Lowest level of a polyomino of 18 squares with free and repulsive walls

· · · A B ·
C D E F G H
· I J K L ·
M N O P Q ·
· · R · · ·

In the union of these 18 unit squares, a particle has the energy ∫|∇ψ|² + ∮αψ², so that ∂ψ/∂n + αψ = 0 on the boundary. Here α = 0.5 along the bottom of MN and the right of H; and α = 0 (free, or Neumann) on every other wall. Bound the lowest eigenvalue λ, in the continuum. Also bound s = ∫ψ² over the walls with α = 0.5, for the normalized ground state.

Bounds are rounded outwards (lower ones down, upper ones up). Gaps and the bounds on s come from the printed numbers.

A constant ψ gives λ ≤ (0.5×3)/18 = 1/12. Along a straight run of squares, the energy per unit probability is at least the lowest level of an interval with the same length and end coefficients.

direction | runs | length | α at the ends | level ≥
along x | AB | 2 | 0, 0 | 0
along x | CDEFGH | 6 | 0, 0.5 | 0.0394
along x | IJKL | 4 | 0, 0 | 0
along x | MNOPQ | 5 | 0, 0 | 0
along x | R | 1 | 0, 0 | 0
along y | AFKP, BGLQ, EJOR | 4 | 0, 0 | 0
along y | C, H | 1 | 0, 0 | 0
along y | DIN | 3 | 0, 0.5 | 0.1085
along y | M | 1 | 0, 0.5 | 0.4267

No square's two runs are cheaper than A's, so slicing gives only λ ≥ 0.

From above, try a piecewise bilinear ψ with these corner values:

 ·  ·  · 20 19 19  ·
20 20 20 20 19 17 12
20 19 19 19 19 17 12
11 14 17 19 19 19  ·
 9 10 15 18 19 20  ·
 ·  · 17 16  ·  ·  ·

Summed over A to R, ∫|∇ψ|² = (6 + 16 + 4 + 6 + 6 + 4 + 24 + 150 + 96 + 16 + 0 + 16 + 82 + 154 + 52 + 4 + 4 + 22)/6 = 331/3 and ∫ψ² = (13692 + 12328 + 14044 + 13692 + 13692 + 13342 + 11676 + 7644 + 10758 + 12328 + 12996 + 12328 + 4396 + 7132 + 10738 + 12658 + 13342 + 9808)/36 = 103297/18. The integral of ψ² is 1178/3 where α = 0.5. So λ ≤ 5520/103297 ≤ 0.05344.

Hersch's method gives each shared edge its own number p, and adds p∫ψ² over that edge to the energy on one side and −p∫ψ² on the other, which changes nothing in total. Each square then separates into intervals with these Robin coefficients at their ends (α at walls), and λ is at least the lowest square's level. The table gives each interval's two coefficients and its ground state, with rounded constants and coordinates measured within the square, and adds up the exact levels, each rounded down.

square | x ends: ground state | y ends: ground state | level ≥
A | (0, 0.04): cos(0.199x) | (0.008, 0): cos(0.0893(1−y)) | 0.0394 + 0.0079 = 0.0473
B | (−0.04, 0): cosh(0.201(1−x)) | (0.091, 0): cos(0.297(1−y)) | −0.0406 + 0.0883 = 0.0477
C | (0, 0.049): cos(0.220x) | (0, 0): 1 | 0.0482
D | (−0.049, −0.005): cosh(0.234(1−x) − 0.021) | (0.106, 0): cos(0.320(1−y)) | −0.0548 + 0.1023 = 0.0475
E | (0.005, −0.009): cosh(0.0636x + 0.079) | (0.053, 0): cos(0.228(1−y)) | −0.0041 + 0.0520 = 0.0479
F | (0.009, 0.033): cos(0.204x − 0.044) | (0.014, −0.008): cos(0.0767y − 0.18) | 0.0417 + 0.0058 = 0.0475
G | (−0.033, 0.299): cos(0.485x + 0.068) | (−0.093, −0.091): cosh(0.432(1−y) − 0.21) | 0.2349 − 0.1869 = 0.0480
H | (−0.299, 0.5): sin(0.220(1−x) + 0.41) | (0, 0): 1 | 0.0482
I | (0, −0.071): cosh(0.270x) | (0.26, −0.106): cos(0.347y − 0.64) | −0.0728 + 0.1202 = 0.0474
J | (0.071, −0.047): cos(0.143x − 0.46) | (0.085, −0.053): cos(0.165y − 0.48) | 0.0204 + 0.0272 = 0.0476
K | (0.047, 0.017): cos(0.252x − 0.18) | (−0.001, −0.014): cosh(0.123y − 0.0081) | 0.0634 − 0.0151 = 0.0483
L | (−0.017, 0): cosh(0.131(1−x)) | (−0.024, 0.093): cos(0.255y + 0.094) | −0.0171 + 0.0652 = 0.0481
M | (0, −0.337): cosh(0.615x) | (0.5, 0): cos(0.653(1−y)) | −0.3785 + 0.4267 = 0.0482
N | (0.337, −0.293): sinh(0.232x + 0.85) | (0.5, −0.26): sin(0.319y + 0.57) | −0.0540 + 0.1018 = 0.0478
O | (0.293, −0.074): cos(0.429x − 0.60) | (−0.049, −0.085): cosh(0.369y − 0.13) | 0.1837 − 0.1359 = 0.0478
P | (0.074, −0.024): cos(0.218x − 0.33) | (0, 0.001): cos(0.0316y) | 0.0474 + 0.0009 = 0.0483
Q | (0.024, 0): cos(0.154(1−x)) | (0, 0.024): cos(0.154y) | 0.0238 + 0.0238 = 0.0476
R | (0, 0): 1 | (0, 0.049): cos(0.220y) | 0.0482

Hence λ ≥ 0.0473, set by A. Subdividing tightens this. Each row below uses the optimal p on its grid for the lower bound, and Rayleigh–Ritz with piecewise biquadratic functions for the upper one. Graded parts grow as 1:3:5:… from both ends.

parts per side | numbers p | functions | lower | upper | gap/upper | time
1 | 24 | 97 | 0.0479 | 0.0507 | 5.5% | 10 ms
2 equal | 120 | 337 | 0.0493 | 0.0505 | 2.4% | 20 ms
4 graded | 528 | 1249 | 0.04994 | 0.05027 | 0.66% | 60 ms
8 graded | 2208 | 4801 | 0.050148 | 0.050233 | 0.17% | 0.2 s
16 graded | 9024 | 18817 | 0.050206 | 0.050228 | 0.044% | 1.1 s

If α = 0.5 is changed to β, the old ground state shows that the new level is at most 0.050228 + (β − 0.5)s.

β | lower | upper | hence
0.25 | 0.031348 | 0.031362 | s ≤ 0.0756
0.45 | 0.047047 | 0.047081 | s ≤ 0.0637
0.55 | 0.053093 | 0.053137 | s ≥ 0.0573
0.75 | 0.062789 | 0.062853 | s ≥ 0.0502

The best biquadratic trial state has s = 0.0605, with 62.5% along the bottom of MN and 37.5% along the right of H.